Squares of spin sums for a Heisenberg magnet on a graph of six sites and nine bonds

Site i has spin sᵢ and spin vector Sᵢ (ħ = 1). Enclose the lowest eigenvalue E₀ of
  (a) H = S₁·S₂ + S₁·S₃ + S₂·S₄ + S₂·S₅ + S₃·S₄ + S₃·S₅ + S₄·S₅ + S₄·S₆ + S₅·S₆, with all spins 3/2
  (b) H = S₁·S₂ + S₁·S₃ + S₂·S₄ + S₂·S₅ + S₃·S₄ + S₃·S₅ + S₄·S₅ + S₄·S₆ + S₅·S₆, with spin 2 on sites 1, 4 and 5; 5/2 on sites 2, 3 and 6

Bounds are rounded outwards (lower ones down, upper ones up). Percentages come from the rounded numbers as printed, and those for product states are rounded up.

(a) Each Sᵢ² is a number, so any diagonal may be added to the matrix of couplings. The diagonal (2, 3, 3, 2, 2, 2) makes it positive semidefinite:
  2H + 2S₁² + 3S₂² + 3S₃² + 2S₄² + 2S₅² + 2S₆² = (1/2)(2S₁ + S₂ + S₃)² + (1/2)(S₄ + S₅ + 2S₆)² + (1/6)(2S₂ + 2S₃ + 3S₄ + S₅)² + (1/3)(S₂ + S₃ + 2S₅)² + (3/2)(S₂ − S₃)².
So E₀ ≥ −[2·(15/4) + 3·(15/4) + 3·(15/4) + 2·(15/4) + 2·(15/4) + 2·(15/4)]/2 = −105/4 = −26.25. Not every square can vanish:
  (2S₁ + S₂ + S₃)² ≥ 3. With A = S₁ and B = S₂ + S₃ it equals 2(A + B)² + 2A² − B², which is least when A + B, A and B have the spins 1/2, 3/2 and 2.
  (S₄ + S₅ + 2S₆)² ≥ 3. With A = S₄ + S₅ and B = S₆ it equals 2(A + B)² − A² + 2B², which is least when the spins are 1/2, 2 and 3/2.
  (S₂ + S₃ + 2S₅)² ≥ 3. With A = S₂ + S₃ and B = S₅ it equals 2(A + B)² − A² + 2B², which is least when the spins are 1/2, 2 and 3/2.
  (S₂ − S₃)² ≥ 3. With A = S₂ and B = S₃ it equals −(A + B)² + 2A² + 2B², which is least when the spins are 3, 3/2 and 3/2.
This adds [(1/2)·3 + (1/2)·3 + (1/3)·3 + (3/2)·3]/2, and E₀ ≥ −22.

For an upper bound, take coherent spins in a plane, with sites 1 to 6 at 0°, 180°, 180°, 0°, 0°, 180°. Each bond gives its coupling times sᵢsⱼ times a cosine. Leaving out any zeros, ⟨H⟩ = (9/4)·(−1) + (9/4)·(−1) + (9/4)·(−1) + (9/4)·(−1) + (9/4)·(−1) + (9/4)·(−1) + 9/4 + (9/4)·(−1) + (9/4)·(−1) = −63/4 = −15.75. For classical vectors of lengths sᵢ the same identity gives H ≥ −63/4, so this is a classical ground state.

To do better, take the state with
  S₁ + S₄ + S₅ (spin 9/2) and S₂ + S₃ + S₆ (spin 9/2) coupled to spin 0, with scalar product −99/4
In a group of sites at its largest spin p, Sᵢ acts as sᵢ/p times the group's spin, and an inner bond gives sᵢsⱼ. This gives ⟨H⟩ = −11/4 − 11/4 − 11/4 − 11/4 − 11/4 − 11/4 + 9/4 − 11/4 − 11/4 = −79/4 = −19.75.

Hence −22 ≤ E₀ ≤ −19.75, a gap of 11% of the trial energy's depth below the spectrum's mean (at 0). Numerically (uncertified) E₀ ≈ −19.9271, so the lower bound has 92% of the slack.

(b) The diagonal (2, 3, 3, 2, 2, 2) makes the couplings positive semidefinite:
  2H + 2S₁² + 3S₂² + 3S₃² + 2S₄² + 2S₅² + 2S₆² = (1/2)(2S₁ + S₂ + S₃)² + (1/2)(S₄ + S₅ + 2S₆)² + (1/6)(2S₂ + 2S₃ + 3S₄ + S₅)² + (1/3)(S₂ + S₃ + 2S₅)² + (3/2)(S₂ − S₃)².
So E₀ ≥ −[2·6 + 3·(35/4) + 3·(35/4) + 2·6 + 2·6 + 2·(35/4)]/2 = −53. Also
  (2S₁ + S₂ + S₃)² ≥ 4. With A = S₁ and B = S₂ + S₃ it equals 2(A + B)² + 2A² − B², which is least when the spins are 1, 2 and 3.
  (S₄ + S₅ + 2S₆)² ≥ 5. With A = S₄ + S₅ and B = S₆ it equals 2(A + B)² − A² + 2B², which is least when the spins are 3/2, 4 and 5/2.
  (S₂ + S₃ + 2S₅)² ≥ 4. With A = S₂ + S₃ and B = S₅ it equals 2(A + B)² − A² + 2B², which is least when the spins are 1, 3 and 2.
  (S₂ − S₃)² ≥ 5. With A = S₂ and B = S₃ it equals −(A + B)² + 2A² + 2B², which is least when the spins are 5, 5/2 and 5/2.
This adds [(1/2)·4 + (1/2)·5 + (1/3)·4 + (3/2)·5]/2, and E₀ ≥ −139/3 ≥ −46.3334.

For an upper bound, take coherent spins in a plane, with sites 1 to 6 at 0°, 180°, 180°, 0°, 0°, 180°. Then ⟨H⟩ = 5·(−1) + 5·(−1) + 5·(−1) + 5·(−1) + 5·(−1) + 5·(−1) + 4 + 5·(−1) + 5·(−1) = −36. For classical vectors the same identity gives H ≥ −37, so no product state is more than 2.8% deeper.

To do better, take the state with
  S₁ + S₄ + S₅ (spin 6) and S₂ + S₃ + S₆ (spin 15/2) coupled to spin 3/2 up, with scalar product −51 and ⟨S₁ᶻ⟩ = ⟨S₄ᶻ⟩ = ⟨S₅ᶻ⟩ = −6/5, ⟨S₂ᶻ⟩ = ⟨S₃ᶻ⟩ = ⟨S₆ᶻ⟩ = 17/10
The moments follow from a rule: if spins p and q are coupled to total spin S with Sᶻ = S, the first has the mean z component [S(S+1) + p(p+1) − q(q+1)]/(2S + 2). This gives ⟨H⟩ = −17/3 − 17/3 − 17/3 − 17/3 − 17/3 − 17/3 + 4 − 17/3 − 17/3 = −124/3 ≤ −41.3333.

Hence −46.3334 ≤ E₀ ≤ −41.3333, a gap of 12% of the trial energy's depth below the spectrum's mean (at 0). Numerically E₀ ≈ −41.6326, so the lower bound has 94% of the slack.